A parabolic quantum dot with Dresselhaus coupling in a magnetic field

An electron in the continuum plane has H = ½π² + 4.5r² + (1/3)(σ_xπ_x − σ_yπ_y) + σ_z, with π = p + 1.25(−y, x) for a field B = 2.5, Pauli matrices σ and ħ = m = e = 1. Enclose E, the lowest level with J = L_z − σ_z/2 = 1/2.

Bounds, including intermediate ones, are rounded outwards (lower ones down, upper ones up). Relative gaps and percentages come from the printed numbers.

The Fock–Darwin frequencies are Ω = √(9 + 1.5625) = 3.25 and Ω ± B/2 = 4.5 and 2. With n₊ and n₋ circular quanta, L_z = n₊ − n₋ and the energy is 3.25 + 4.5n₊ + 2n₋ + σ_z. The coupling raises n₊ while turning ↓ to ↑, with the squared element (1/3·4.5)²(n₊ + 1)/3.25 = (9/13)(n₊ + 1), and raises n₋ while turning ↑ to ↓, with (16/117)(n₋ + 1). The sector is a chain with energies aᵢ and bonds bᵢ from i to i + 1:
i | n₊, n₋, spin | aᵢ | bᵢ²
0 | 0, 0, ↓ | 2.25 | 9/13
1 | 1, 0, ↑ | 8.75 | 16/117
2 | 1, 1, ↓ | 8.75 | 18/13
3 | 2, 1, ↑ | 15.25 | 32/117
4 | 2, 2, ↓ | 15.25 | 27/13
5 | 3, 2, ↑ | 21.75 | 16/39

Read as a gauge field, the coupling costs 1/9, and the diamagnetic inequality gives H ≥ 3 − 1/9 − 1 = 17/9. Completing a square on each mode instead leaves 3.25 − 1 − 2/13 for ↓ and 3.25 + 1 − 8/117 for ↑, so H ≥ 109/52.

Cutting the chain gives upper bounds. For lower bounds, Cauchy–Schwarz trades each bond b of the tail for shifts −w and −b²/w of its two sites. If the tail then stays above ε, there are at most as many levels below ε as negative pivots dᵢ = aᵢ − ε − bᵢ²/dᵢ₊₁.

Keep 3 sites, with w alternating between 0.11 and 0.022 from b₂ on. Site 3 becomes 15.25 − 0.022 − (18/13)/0.11 ≥ 2.6405874, and site 4 becomes 15.25 − 0.11 − (32/117)/0.022 ≥ 2.7079875. Every two sites these rise by 0.21 and 0.28. At ε = 2.1448514:
  d₂ = 6.6051486 − 0.11 ≈ 6.49515
  d₁ = 6.6051486 − (16/117)/6.49515 ≈ 6.5840941
  d₀ = 0.1051486 − (9/13)/6.5840941 ≈ 0.000000089
With no negative pivots, E ≥ 2.1448514. The plain cut at ε = 2.1448570 has
  d₂ = 6.605143
  d₁ = 6.605143 − (16/117)/6.605143 ≈ 6.584439113
  d₀ = 0.105143 − (9/13)/6.584439113 ≈ −0.0000000016
With one negative pivot, E ≤ 2.1448570.

Keep 4 sites, with w alternating between 0.022 and 0.11 from b₃ on. Site 4 becomes 15.25 − 0.11 − (32/117)/0.022 ≥ 2.7079875679, and site 5 becomes 21.75 − 0.022 − (27/13)/0.11 ≥ 2.8468811188. Every two sites these rise by 0.28 and 0.21. At ε = 2.1448516995:
  d₃ = 13.1051483005 − 0.022 ≈ 13.0831483
  d₂ = 6.6051483005 − (18/13)/13.0831483 ≈ 6.499316328
  d₁ = 6.6051483005 − (16/117)/6.499316328 ≈ 6.58410729713
  d₀ = 0.1051483005 − (9/13)/6.58410729713 ≈ 0.000000000045
With no negative pivots, E ≥ 2.1448516995. The plain cut at ε = 2.1448517086 has
  d₃ = 13.1051482914
  d₂ = 6.6051482914 − (18/13)/13.1051483 ≈ 6.499493983
  d₁ = 6.6051482914 − (16/117)/6.499493983 ≈ 6.58410786316
  d₀ = 0.1051482914 − (9/13)/6.58410786316 ≈ −0.000000000016
With one negative pivot, E ≤ 2.1448517086.

In exact arithmetic, with gaps relative to the oscillator energy 3.25:
sites | first w | lower | upper | relative gap | seconds
1 | 0.11 | 2.13 | 2.26 | 0.040 | 0.03
2 | 0.022 | 2.14483 | 2.14519 | 1.1e-4 | 0.04
3 | 0.11 | 2.1448514 | 2.1448570 | 1.7e-6 | 0.04
4 | 0.022 | 2.1448516995 | 2.1448517086 | 2.8e-9 | 0.04

The eigenstate's weights on sites 0 to 3 are about 0.9842, 0.0157, 5.1e-5 and 4.1e-7 (uncertified). They give ⟨σ_z⟩ ≈ −0.969. Second-order perturbation theory from site 0 gives 2.25 − (9/13)/6.5 ≈ 2.14349, which is below the best lower bound by 0.042% of 3.25.

The lowest level at six values of J:
J | without the coupling | lower | upper
3/2 | 6.75 | 6.54291 | 6.54292
1/2 | 2.25 | 2.14485 | 2.14486
−1/2 | 4.25 | 3.82650 | 3.82651
−3/2 | 6.25 | 5.67536 | 5.67537
−5/2 | 8.25 | 7.55898 | 7.55899
−7/2 | 10.25 | 9.46072 | 9.46073
Of these, J = 1/2 is the lowest. Any other J has n₊ ≥ 2 or n₋ ≥ 4, so its quanta carry at least 8. Completing squares with a share 0.15 of that energy absorbs the coupling, and leaves at least 3.25 + 0.85·8 + min(−1 − (2/13)/0.15, 1 − (8/117)/0.15) ≥ 8.024, so J = 1/2 is the ground state.